Handy–Bessis bounds for the asymmetric double well 0.5x⁶ + 0.5x³ − 2x²

A particle on the whole line has H = ½p² + V, with V = 0.5x⁶ + 0.5x³ − 2x² and ħ = m = 1. V has a local minimum of −2.26 at x ≈ −1.18; a local minimum of −1.01 at x ≈ 0.961; a local maximum of 0 at x = 0. Bound the lowest level, E₀.

Bounds, including derived ones, are rounded outwards (lower ones down, upper ones up). Widths come from the printed numbers.

The lowest state has no node, so μₜ = ∫xᵗψ dx are the moments of a positive measure. For a test function h, (H − E)h = R with
  R = −0.5h″ + (0.5x⁶ + 0.5x³ − 2x² − E)h.
At E = E₀, ∫Rψ dx = 0. Taking h = xᵗ gives
  0.5μₜ₊₆ + 0.5μₜ₊₃ − 2μₜ₊₂ − Eμₜ − 0.5t(t − 1)μₜ₋₂ = 0
With μ₀ = 1, in terms of E, μ₁, μ₂, μ₃, μ₄ and μ₅,
  μ₆ = 2E + 4μ₂ − μ₃
  μ₇ = 2Eμ₁ + 4μ₃ − μ₄
  μ₈ = 2 + 2Eμ₂ + 4μ₄ − μ₅
  μ₉ = −2E + 6μ₁ − 4μ₂ + μ₃ + 2Eμ₃ + 4μ₅

Their Hankel matrix must be positive. For instance,
  μ₄μ₆ − μ₅² = 2Eμ₄ + 4μ₂μ₄ − μ₃μ₄ − μ₅² ≥ 0
  μ₆μ₈ − μ₇² = 4E + 8μ₂ + 4E²μ₂ − 2μ₃ + 8Eμ₄ − 2Eμ₅ − 4E²μ₁² − 16Eμ₁μ₃ + 4Eμ₁μ₄ + 8Eμ₂² − 2Eμ₂μ₃ + 16μ₂μ₄ − 4μ₂μ₅ − 16μ₃² + 4μ₃μ₄ + μ₃μ₅ − μ₄² ≥ 0
Where that fails, some h has R > 0, which the integral above forbids at E₀. At E = −1,
  h = x⁶ − 6x⁴ + 2x³ + 10x² − 1.4x + 10.9
  h″ = 30x⁴ − 72x² + 12x + 20
  R = 0.5x¹² − 3x¹⁰ + 1.5x⁹ + 3x⁸ − 3.7x⁷ + 19.45x⁶ + x⁵ − 41.7x⁴ + 10.25x³ + 24.2x² − 7.4x + 0.9
R is positive, with minimum 0.15 at x ≈ −1.15. As h > 0 too, the local energy E + R/h exceeds E, and E₀ > −1 (Barta).
At E = 0,
  h = x⁸ + x⁷ − 10x⁶ − 4x⁵ + 33x⁴ − 8x³ − 10x² + 40x − 74
  h″ = 56x⁶ + 42x⁵ − 300x⁴ − 80x³ + 396x² − 48x − 20
  R = 0.5x¹⁴ + 0.5x¹³ − 5x¹² − 1.5x¹¹ + 15x¹⁰ − 11x⁹ + 13x⁸ + 44.5x⁷ − 135x⁶ − 10x⁵ + 190x⁴ − 77x³ − 50x² + 24x + 10
R is positive, with minimum 1.4 at x ≈ −0.357. Here h changes sign at x ≈ −1.81 and 1.47. Kept only where h < 0, so that hR < 0, the test function is a trial state of energy below E, so E₀ < 0.
The table has the best bounds found as more moments are used, each with an exactly checked h. Diagonalization guides the search for E. The interval's width is relative to the first excitation energy, E₁ − E₀ ≈ 1.02.

moments up to | matrix size | E₀ | width | seconds
x⁶ | 4 | ≥ −2.27 | — | 0.02
x⁸ | 5 | ≥ −2.27 | — | 0.02
x¹⁰ | 6 | ≥ −1.91 | — | 0.02
x¹² | 7 | [−0.91, 0.51] | 1.4 | 0.04
x¹⁴ | 8 | [−0.87, −0.12] | 0.74 | 0.04
x¹⁶ | 9 | [−0.75, −0.30] | 0.44 | 0.05
x²⁰ | 11 | [−0.509, −0.419] | 0.088 | 0.07
x²⁴ | 13 | [−0.472, −0.454] | 0.018 | 0.1
x²⁸ | 15 | [−0.4688, −0.4655] | 0.0032 | 0.2
x³² | 17 | [−0.46665, −0.46615] | 4.9×10⁻⁴ | 0.2
x⁴⁰ | 21 | [−0.466455, −0.4664417] | 1.3×10⁻⁵ | 0.4

Any positive factor may multiply both the measure and the test function, which changes the recursion. With moments up to x²⁰, and factors scaled to the diagonalized state's size:

factor | E₀ | width
exp(−0.13x²) | [−0.494, −0.416] | 0.076
exp(−0.3x²) | [−0.483, −0.420] | 0.062
exp(−x²) | [−0.490, −0.458] | 0.031
exp(−0.05x⁴) | [−0.476, −0.445] | 0.030
exp(−0.1x⁴) | [−0.4682, −0.459] | 0.0090
exp(−0.3x⁴) | ≤ −0.46630 | —

With the factor exp(−0.1x⁴),
  R = −0.5h″ + 0.4x³h′ + (0.42x⁶ + 0.5x³ − 1.4x² − E)h
  0.42μₜ₊₆ + 0.5μₜ₊₃ + 0.2(2t − 7)μₜ₊₂ − Eμₜ − 0.5t(t − 1)μₜ₋₂ = 0
At E = −0.8,
  h = x⁶ + x⁵ − 7x⁴ + 14x² − 11x + 19
  h′ = 6x⁵ + 5x⁴ − 28x³ + 28x − 11
  h″ = 30x⁴ + 20x³ − 84x² + 28
  R = 0.42x¹² + 0.42x¹¹ − 2.94x¹⁰ + 0.5x⁹ + 7.38x⁸ − 7.52x⁷ + 7.38x⁶ + 7.8x⁵ − 34.5x⁴ + 10.5x³ + 26.6x² − 8.8x + 1.2
R is positive, with minimum 0.49 at x ≈ 0.160. Also h > 0, so E₀ > −0.8.
At E = −0.2,
  h = x⁸ + 3x⁷ − 20x⁶ − 40x⁵ + 180x⁴ − 20x³ − 200x² + 400x − 600
  h′ = 8x⁷ + 21x⁶ − 120x⁵ − 200x⁴ + 720x³ − 60x² − 400x + 400
  h″ = 56x⁶ + 126x⁵ − 600x⁴ − 800x³ + 2160x² − 120x − 400
  R = 0.42x¹⁴ + 1.26x¹³ − 8.4x¹² − 16.3x¹¹ + 78.9x¹⁰ − 14.2x⁹ − 123.8x⁸ + 234.6x⁷ − 258x⁶ − 167x⁵ + 656x⁴ − 304x³ − 280x² + 140x + 80
R is positive, with minimum 12 at x ≈ −1.47. Here h changes sign at x ≈ −1.79 and 1.61, so E₀ < −0.2.

moments up to | E₀ with this factor | width | seconds
x⁶ | ≥ −1.65 | — | 0.02
x⁸ | [−1.41, 0.27] | 1.6 | 0.02
x¹⁰ | [−1.34, −0.03] | 1.3 | 0.03
x¹² | [−0.68, −0.06] | 0.61 | 0.04
x¹⁴ | [−0.53, −0.30] | 0.23 | 0.05
x¹⁶ | [−0.53, −0.443] | 0.085 | 0.06
x²⁰ | [−0.4682, −0.459] | 0.0090 | 0.09
x²⁴ | [−0.4671, −0.46626] | 8.2×10⁻⁴ | 0.1
x²⁸ | [−0.466469, −0.466404] | 6.4×10⁻⁵ | 0.2
x³² | [−0.4664473, −0.4664416] | 5.6×10⁻⁶ | 0.2
x⁴⁰ | [−0.46644497, −0.46644493] | 3.9×10⁻⁸ | 0.4

E₀ is concave in the coefficient of x⁶ in V, with slope ⟨x⁶⟩. The same method gives E₀ ≥ −0.4846906 at 0.49 and E₀ ≥ −0.4489291 at 0.51. The chords to E₀ ≤ −0.46644493 at 0.5 put ⟨x⁶⟩ in [1.751, 1.825], and diagonalization gives 1.787.

Perturbation theory about the oscillator 2x², whose lowest state is exp(−x²), multiplies that state by 1 + h₁ + h₂ + …, with
  h₁ = (−48x + 339x² − 32x³ − 30x⁴ − 16x⁶)/384
  h₂ = (−1653120x + 2854845x² − 1481760x³ + 3243975x⁴ − 448896x⁵ − 790300x⁶ + 167040x⁷ − 252420x⁸ + 35840x⁹ + 49728x¹⁰ + 8960x¹²)/10321920
Its partial sums, of the terms as rounded, compare with the best bounds on E₀ as follows.

order | energy term | sum | (sum − nearer bound)/(E₁ − E₀)
0 and 1 | 15/128 ≈ 0.117 | 0.117 | 0.57
2 | −9063/32768 ≈ −0.277 | −0.160 | 0.30
3 | ≈ −0.109 | −0.269 | 0.19
4 | ≈ −0.320 | −0.589 | −0.12
5 | ≈ 2.621 | 2.032 | 2.4
6 | ≈ −41.458 | −39.426 | −38

Let E* be the lowest level for V = 0.5x⁶ + 0.5x³ − x². With test functions exp(−0.1x⁴) h,
  R = −0.5h″ + 0.4x³h′ + (0.42x⁶ + 0.5x³ − 0.4x² − E)h
  0.42μₜ₊₆ + 0.5μₜ₊₃ + 0.4(t − 1)μₜ₊₂ − Eμₜ − 0.5t(t − 1)μₜ₋₂ = 0
  μ₆ = (50E + 20μ₂ − 25μ₃)/21
  μ₇ = (50Eμ₁ − 25μ₄)/21
  μ₈ = (50 + 50Eμ₂ − 20μ₄ − 25μ₅)/21
At E = −0.4,
  h = x⁴ + 10x³ − 300x + 1000
  h′ = 4x³ + 30x² − 300
  h″ = 12x² + 60x
  R = 0.42x¹⁰ + 4.2x⁹ − 125.5x⁷ + 426.2x⁶ + 8x⁵ − 149.6x⁴ + 504x³ − 406x² − 150x + 400
R is positive, with minimum 14 at x ≈ −0.942. Also h > 0, so E* > −0.4.
At E = 0.7,
  h = x² + 0.4x − 2.5
  h′ = 2x + 0.4
  h″ = 2
  R = 0.42x⁸ + 0.168x⁷ − 1.05x⁶ + 0.5x⁵ + 0.6x⁴ − 1.25x³ + 0.3x² − 0.28x + 0.75
R is positive, with minimum 0.15 at x ≈ 1.03. Here h changes sign at x ≈ −1.79 and 1.39, so E* < 0.7.
Moments up to x⁴⁰ put E* in [0.14338954, 0.14338955], and E* − E₀ in [0.60983447, 0.60983452].